Adsorbed layer on the honeycomb lattice, with V₁, V₂ and V₃

The infinite honeycomb lattice consists of the integer points (x, y) with x − y not divisible by 3, with metric R² = x² + xy + y². Each site has an occupation n = 0 or 1, and H = Σ V nᵢnⱼ, counting each pair once, with couplings labelled by symmetry class. The particles model adatoms on the threefold hollows of a close-packed layer, ignoring any lower symmetry of the substrate.

class | R² | example | pairs per site
1 | 1 | (1,0) to (0,1) | 3/2
2 | 3 | (2,0) to (0,1) | 3
3 | 4 | (−1,0) to (1,0) | 3/2

Bound the least energy per site E₀ at each coverage θ from 0 to 1/2, for (V₁, V₂, V₃) = (3, 2, 1), (3, −1, −3), (12, 6, 5), (5, 2, 3), (8, 1, −2) and (5, 2, 1).

With spatial averages θ = ⟨n⟩ and P = ⟨nᵢnⱼ⟩, the energy per site is E = (3/2)V₁P₁ + 3V₂P₂ + (3/2)V₃P₃. An inequality that holds in every state of a small cluster can be averaged over all the cluster's symmetry images. That makes it a linear constraint on these moments in any configuration, periodic or not. Below, a, b, c, … are the values on a cluster's sites, in order, and brackets give the classes of their pairs. Coexisting domains of two structures attain the chord between their points (θ, E). Kanamori's method proves a chord to be E₀ by writing E minus the chord as a sum of nonnegative terms.

For (3, 2, 1), E = (9/2)P₁ + 6P₂ + (3/2)P₃. A search of periodic cells suggests these structures, with moments (θ, P₁, P₂, P₃):
I: the empty lattice; (0, 0, 0, 0); E = 0
II: particles only at (0,1), with periods (3,0), (0,3) (6-site √3×√3 cell); (1/6, 0, 0, 0); E = 0
III: particles only where 4x − y ≡ 1, 11 mod 12 (8-site cell); (1/4, 0, 0, 1/6); E = 1/4
IV: particles only where x + y ≡ 0 mod 3 (6-site √3×√3 cell); (1/3, 1/9, 0, 1/9); E = 2/3
V: particles only where 4x − y ≡ 1, 2, 4, 11 mod 12 (8-site cell); (1/2, 1/6, 1/6, 1/3); E = 9/4

Chord I–II is exact, as E = (9/2)P₁ + 6P₂ + (3/2)P₃ ≥ 0.
On the regular hexagon a (1,0), b (2,0), c (0,1), d (2,1), e (0,2), f (1,2) [ab, ac, bd, ce, df, ef in class 1; ad, ae, bc, bf, cf, de in 2; af, be, cd in 3], the integer N = a+b+c+d+e+f has ⟨N⟩ = 6θ and ⟨N²⟩ = 6θ + 12P₁ + 12P₂ + 6P₃, so (N−1)(N−2) ≥ 0 gives L₁ = 1 − 6θ + 6P₁ + 6P₂ + 3P₃ ≥ 0.
Chord II–III is exact, as E − (3θ − 1/2) = (1/2)L₁ + (3/2)P₁ + 3P₂ ≥ 0.
On the centred triangle a (1,−1), b (1,0), c (2,0), d (0,1) [ab, bc, bd in 1; ac, ad, cd in 2], N = a+b+c+d has ⟨N⟩ = 4θ and ⟨N²⟩ = 4θ + 6P₁ + 6P₂, so (N−1)(N−2) ≥ 0 gives L₂ = 1 − 4θ + 3P₁ + 3P₂ ≥ 0.
Chord III–IV is exact, as E − (5θ − 1) = (1/2)L₁ + (1/2)L₂ + (3/2)P₂ ≥ 0.
On (2,0), (0,1), (1,2) [all pairs in class 2], (a+b+c−1)(a+b+c−2) ≥ 0 gives L₃ = 1 − 3θ + 3P₂ ≥ 0.
On the sites of L₁, N = a+b+c+d+e+f has ⟨N⟩ = 6θ and ⟨N²⟩ = 6θ + 12P₁ + 12P₂ + 6P₃, so (N−2)(N−3) ≥ 0 gives L₄ = 1 − 4θ + 2P₁ + 2P₂ + P₃ ≥ 0.
Chord IV–V is exact, as E − ((19/2)θ − 5/2) = (1/2)L₂ + (1/2)L₃ + (3/2)L₄ ≥ 0.

So at chemical potential μ the ground state has θ = 1/6 for 0 < μ < 3, θ = 1/4 for 3 < μ < 5 and θ = 1/3 for 5 < μ < 19/2. A linear program at fixed θ also bounds E₀, starting from the range that the one-site moment leaves each term alone (Fréchet's inequalities). The table gives its bound at the θ of II, III, IV and V as larger clusters are admitted, and the worst gap there, relative to the 3/4 by which V beats a random arrangement with the same θ, which has E = 3.

θ | 1/6 | 1/4 | 1/3 | 1/2 | gap
each term alone (Fréchet) | 0 | 0 | 0 | 0 | 300%
plus L on ≤ 3 sites | 0 | 0 | 0 | 1 | 167%
plus L on ≤ 4 sites | 0 | 0 | 1/2 | 7/4 | 67%
plus L on ≤ 6 sites | 0 | 1/4 | 2/3 | 9/4 | 0

For (3, −1, −3), E = (9/2)P₁ − 3P₂ − (9/2)P₃. The candidates are:
I: θ = 0, E = 0
VI: particles only at (0,1), (2,1), with periods (2,2), (−2,4) (8-site 2×2 cell); (1/4, 0, 0, 1/4); E = −9/8
VII: particles only where x + y ≡ 0 mod 2 (4-site cell); (1/2, 1/6, 1/6, 1/2); E = −2

On (−1,0), (1,0), (0,1) [bc in 1; ac in 2; ab in 3], (b+c−a)(b+c−a−1) ≥ 0 gives L₅ = θ + P₁ − P₂ − P₃ ≥ 0.
Chord I–VI is exact, as E + (9/2)θ = (9/2)L₅ + (3/2)P₂ ≥ 0.
On (−1,0), (1,0) [in class 3], L₆ = ⟨b(1−a)⟩ = θ − P₃ ≥ 0.
Chord VI–VII is exact, as E − (−(7/2)θ − 1/4) = (1/4)L₂ + (15/4)L₅ + (3/4)L₆ ≥ 0.
So θ = 1/4 for −9/2 < μ < −7/2. At θ = 1/2 the linear program's bound, with Fréchet's inequalities always kept, drops from −2 to −15/4 without L₅. No other single L matters there.

For (12, 6, 5), E = 18P₁ + 18P₂ + (15/2)P₃. The candidates are:
I: θ = 0, E = 0
II: θ = 1/6, E = 0
III: θ = 1/4, E = 5/4
VIII: particles only where x − y ≡ 1, 5 mod 9 (6-site cell); (1/3, 0, 1/9, 1/9); E = 17/6
V: θ = 1/2, E = 17/2

Chord I–II is exact, as E = 18P₁ + 18P₂ + (15/2)P₃ ≥ 0.
Chord II–III is exact, as E − (15θ − 5/2) = (5/2)L₁ + 3P₁ + 3P₂ ≥ 0.
Chord III–VIII is exact, as E − (19θ − 7/2) = (5/2)L₁ + L₂ ≥ 0.
Chord VIII–V is exact, as E − (34θ − 17/2) = L₂ + (15/2)L₄ ≥ 0.
So θ = 1/6 for 0 < μ < 15, θ = 1/4 for 15 < μ < 19 and θ = 1/3 for 19 < μ < 34. At θ = 1/2 the linear program's bound drops from 17/2 to 25/3 without L₂ and 6 without L₄. No other single L matters there.

For (5, 2, 3), E = (15/2)P₁ + 6P₂ + (9/2)P₃. The candidates are:
I: θ = 0, E = 0
II: θ = 1/6, E = 0
IX: particles only at (1,0), (0,2), with periods (3,0), (0,3) (6-site √3×√3 cell); (1/3, 0, 1/6, 0); E = 1
X: particles only where x − y ≡ 2 mod 3 (2-site cell); (1/2, 0, 1/2, 0); E = 3

Chord I–II is exact, as E = (15/2)P₁ + 6P₂ + (9/2)P₃ ≥ 0.
Chord II–IX is exact, as E − (6θ − 1) = L₁ + (3/2)P₁ + (3/2)P₃ ≥ 0.
Chord IX–X is exact, as E − (12θ − 3) = 3L₄ + (3/2)P₁ + (3/2)P₃ ≥ 0.
So θ = 1/6 for 0 < μ < 6 and θ = 1/3 for 6 < μ < 12. At θ = 1/2 the linear program's bound drops from 3 to 2 without L₄. No other single L matters there.

For (8, 1, −2), E = 12P₁ + 3P₂ − 3P₃. The candidates are:
I: θ = 0, E = 0
VI: θ = 1/4, E = −3/4
XI: particles only at (0,−1), (5,0), (0,1), (2,1), (1,3), (1,5), with periods (3,3), (−3,6) (18-site 3×3 cell); (1/3, 0, 1/9, 2/9); E = −1/3
VII: θ = 1/2, E = 1

Chord I–VI is exact, as E + 3θ = 3L₆ + 12P₁ + 3P₂ ≥ 0.
Chord VI–XI is exact, as E − (5θ − 2) = 2L₂ + 3L₅ + 3P₁ ≥ 0.
On a (2,−2), b (0,−1), c (1,−1), d (3,−1), e (1,0), f (2,0), g (−1,1), k (0,1), l (2,1), m (0,2), add these lines, whose means follow the arrows:
  −(a + b + d + g + l + m) − 2(c + f + k) − 4e → −16θ
  3(ac + bc + df + fl + gk + km) + 2(ce + ef + ek) → 24P₁
  2(ab + dl + gm) + ae + be + de + eg + el + em − 2(ad + bg + lm) → 6P₂
  −(af + bk + cd + cg + fm + kl) → −6P₃
Over 2¹⁰ states the least sum is −6, so L₇ = 3 − 8θ + 12P₁ + 3P₂ − 3P₃ ≥ 0.
Chord XI–VII is exact, as E − (8θ − 3) = L₇ ≥ 0.
So θ = 1/4 for −3 < μ < 5 and θ = 1/3 for 5 < μ < 8. At θ = 1/2 the linear program's bound drops from 1 to 3/4 without L₇. No other single L matters there.

For (5, 2, 1), E = (15/2)P₁ + 6P₂ + (3/2)P₃. The candidates are:
I: θ = 0, E = 0
II: θ = 1/6, E = 0
III: θ = 1/4, E = 1/4
VIII: θ = 1/3, E = 5/6
XII: particles only where 2x − 5y ≡ 1, 2, 5, 13, 16, 17 mod 24 (16-site cell); (3/8, 0, 1/6, 1/6); E = 5/4
XIII: particles only at (0,−1), (2,0), (0,1), (3,1), (5,1), (0,2), (1,3), (1,5), with periods (3,3), (−3,6) (18-site 3×3 cell); (4/9, 2/27, 5/27, 7/27); E = 37/18
V: θ = 1/2, E = 11/4

Chord I–II is exact, as E = (15/2)P₁ + 6P₂ + (3/2)P₃ ≥ 0.
Chord II–III is exact, as E − (3θ − 1/2) = (1/2)L₁ + (9/2)P₁ + 3P₂ ≥ 0.
Chord III–VIII is exact, as E − (7θ − 3/2) = (1/2)L₁ + L₂ + (3/2)P₁ ≥ 0.
Chord VIII–XII is exact, as E − (10θ − 5/2) = L₂ + (3/2)L₄ + (3/2)P₁ ≥ 0.
On a (2,−2), b (3,−2), c (0,−1), d (1,−1), e (3,−1), f (4,−1), g (−1,0), k (1,0), l (2,0), m (4,0), o (−1,1), p (0,1), r (2,1), s (3,1), t (0,2), u (1,2), add:
  −2(a + b + c + f + g + m + o + s + t + u) − 4(d + e + p + r) − 6(k + l) → −48θ
  3(dk + el + kl + kp + lr) + 2(ad + be + cd + ef + op + pt + rs + ru) + ab + cg + fm + go + ms + tu → 37P₁
  ac + ak + bf + bl + ck + dg + dl + dp + ek + em + er + fl + gp + ko + kr + kt + lp + ls + lu + mr + ot + su → 22P₂
  gk + lm → 2P₃
Over 2¹⁶ states the least sum is −14, so L₈ = 14 − 48θ + 37P₁ + 22P₂ + 2P₃ ≥ 0.
Chord XII–XIII is exact, as E − ((58/5)θ − 31/10) = (2/5)L₂ + (13/10)L₄ + (1/10)L₈ ≥ 0.
On (1,0), (2,0), (0,1) [ab, ac in 1; bc in 2], (a+b+c−1)(a+b+c−2) ≥ 0 gives L₉ = 1 − 3θ + 2P₁ + P₂ ≥ 0.
Chord XIII–V is exact, as E − ((25/2)θ − 7/2) = (1/2)L₂ + (3/2)L₄ + (3/2)L₉ ≥ 0.
So θ = 1/6 for 0 < μ < 3, θ = 1/4 for 3 < μ < 7, θ = 1/3 for 7 < μ < 10, θ = 3/8 for 10 < μ < 58/5 and θ = 4/9 for 58/5 < μ < 25/2. At θ = 1/2 the linear program's bound drops from 11/4 to 169/74 without L₄ and 27/10 without L₉. No other single L matters there.

The searches whose results were kept took 1 s.